The one-dimensional soft-Coulomb model of [He–H–He–H]²⁺

Four electrons on a continuous line repel by w(r) = 1/√(r² + 1), in atomic units. Fixed nuclei of charges 2, 1, 2 and 1 at x = −3.25, −1.25, 1.75 and 3.25 attract each with v(x) = −2/√((x + 3.25)² + 1) − 1/√((x + 1.25)² + 1) − 2/√((x − 1.75)² + 1) − 1/√((x − 3.25)² + 1). E is the lowest singlet, and E′ the lowest triplet. Nuclear repulsion is not included.

Bounds, including those on v, orbital energies and Onsager's cost, are rounded outwards (lower ones down, upper ones up). Gaps and the percentage recovered come from the printed numbers.

Cutting the line at ±11 with Neumann conditions can only lower E, and v ≥ −0.585 outside. With one, two, three or four electrons out there, their repulsion dropped and the rest bounded as below, the energy is at least −7.098 − 0.585 = −7.683, −5.227 − 2 × 0.585 = −6.397, −2.824 − 3 × 0.585 = −4.579 or −4 × 0.585 = −2.340. So a lower bound for |x| < 11 holds on the whole line, up to −7.683.

At the nuclei, v(−3.25) = −2 − 1/√5 − 2/√26 − 1/√43.25 = −2.992, v(−1.25) = −2/√5 − 1 − 2/√10 − 1/√21.25 = −2.744, v(1.75) = −2/√26 − 1/√10 − 2 − 1/√3.25 = −3.263 and v(3.25) = −2/√43.25 − 1/√21.25 − 2/√3.25 − 1 = −2.630. Inside the cuts, orbitals 1 to 6 have energies of at least −2.824, −2.641, −2.245, −1.929, −1.536, −1.226. Dropping w gives E ≥ −2 × 2.824 − 2 × 2.641 = −10.930.

Onsager: w is positive definite, so the four electrons with countercharges 1.1, 0.8, 1.2 and 0.6 at −3.25, −1.25, 1.75 and 3.25 have energy ≥ 0, self-terms included. In place of their repulsion, v becomes −0.9/√((x + 3.25)² + 1) − 0.2/√((x + 1.25)² + 1) − 0.8/√((x − 1.75)² + 1) − 0.4/√((x − 3.25)² + 1), at a cost of ½(4 + 1.1² + 0.8² + 1.2² + 0.6²)w(0) + 0.72w(1.5) + 0.88w(2) + 0.96w(3) + 0.48w(4.5) + 1.32w(5) + 0.66w(6.5) ≤ 5.385. The new levels inside the cuts give E ≥ −2 × 1.022 − 2 × 0.923 − 5.385 = −9.275, recovering 70% of w's effect (about 2.37).

A preliminary trial state gives E ≤ −8.55. Bazley's inequality w ≥ P[P(w + c)⁻¹P]⁻¹P − c holds for any projection P and shift c > 0. If P keeps the orbital products with energy under the cutoff −8.55 + 6c, all others stay at or above −8.55, and a finite matrix gives the bound. Projected singly, the pairs in the orbitals (1,1,2,2), even or odd under exchange, would trade means for harmonic means:
pair | number | ⟨w⟩ | 1/⟨1/(w + 0.02)⟩ − 0.02
(1,1) even | 1 | 0.697 | 0.592
(1,2) odd | 3 | 0.310 − 0.049 ≈ 0.261 | 0.236
(1,2) even | 1 | 0.310 + 0.049 ≈ 0.359 | 0.272
(2,2) even | 1 | 0.649 | 0.505
First order is about −10.930 + 0.697 + 3 × 0.261 + 0.359 + 0.649 ≈ −8.442. The cutoff −8.43 keeps 67 singlets and gives −8.578. The best trial state's main configurations in the first eight orbitals have these uncertified weights.
orbitals | energy | in that matrix's lowest state | in the best trial state
(1,1,2,2) | −2 × 2.824 − 2 × 2.641 = −10.930 | 0.8734 | 0.8693
(1,2,2,3) | −2.824 − 2 × 2.641 − 2.245 = −10.351 | 0.0331 | 0.0313
(1,1,2,3) | −2 × 2.824 − 2.641 − 2.245 = −10.534 | 0.0257 | 0.0243
(1,1,2,4) | −2 × 2.824 − 2.641 − 1.929 = −10.218 | 0.0246 | 0.0243
(1,2,2,4) | −2.824 − 2 × 2.641 − 1.929 = −10.035 | 0.0127 | 0.0134
(1,2,2,5) | −2.824 − 2 × 2.641 − 1.536 = −9.642 | 0.0067 | 0.0078
(1,1,2,6) | −2 × 2.824 − 2.641 − 1.226 = −9.515 | 0.0045 | 0.0053
all others | – | 0.0193 | 0.0243

Rayleigh–Ritz with walls at ±11 gives upper bounds, and gaps are relative to w's effect, 2.37.
c | cutoff | Neumann states | lower | upper | gap | time
0.02 | −8.43 | 67 | −8.578 | −8.557 | 0.89% | 70 ms
0.15 | −7.65 | 174 | −8.5677 | −8.5598 | 0.33% | 90 ms
0.3 | −6.75 | 421 | −8.5642 | −8.5607 | 0.15% | 0.16 s
0.5 | −5.55 | 1105 | −8.5626 | −8.5611 | 0.063% | 0.74 s
So −8.5626 ≤ E ≤ −8.5611. The trial state has ⟨Σw⟩ ≈ 2.26 and largest natural occupations 1.980, 1.966, 0.034, 0.017, with 1.33, 0.72, 1.32 and 0.63 electrons nearest to x = −3.25, −1.25, 1.75 and 3.25.

The same method encloses the other state.
state | bound without w (inside the cuts) | main orbitals and weight | lower | upper | minus E
lowest triplet | −10.534 | (1,1,2,3), 78% | −8.2348 | −8.2312 | [0.3263, 0.3314]

Moving the four nuclei gives:
spacings | nuclear repulsion | that plus E | E′ − E
1, 2, 0.5 | 6.2832 | [−3.9932, −3.9911] | [0.5343, 0.5413]
1.5, 2.5, 1 | 4.9035 | [−4.4425, −4.4385] | [0.4331, 0.4413]
2, 3, 1.5 | 3.94179 | [−4.6209, −4.6193] | [0.3263, 0.3314]
2.5, 3.5, 2 | 3.2712 | [−4.6523, −4.6492] | [0.2392, 0.2474]
3.5, 4.5, 3 | 2.4251 | [−4.5743, −4.5688] | [0.1331, 0.1440]
So along this path the total has a local minimum between (2, 3, 1.5) and (3.5, 4.5, 3).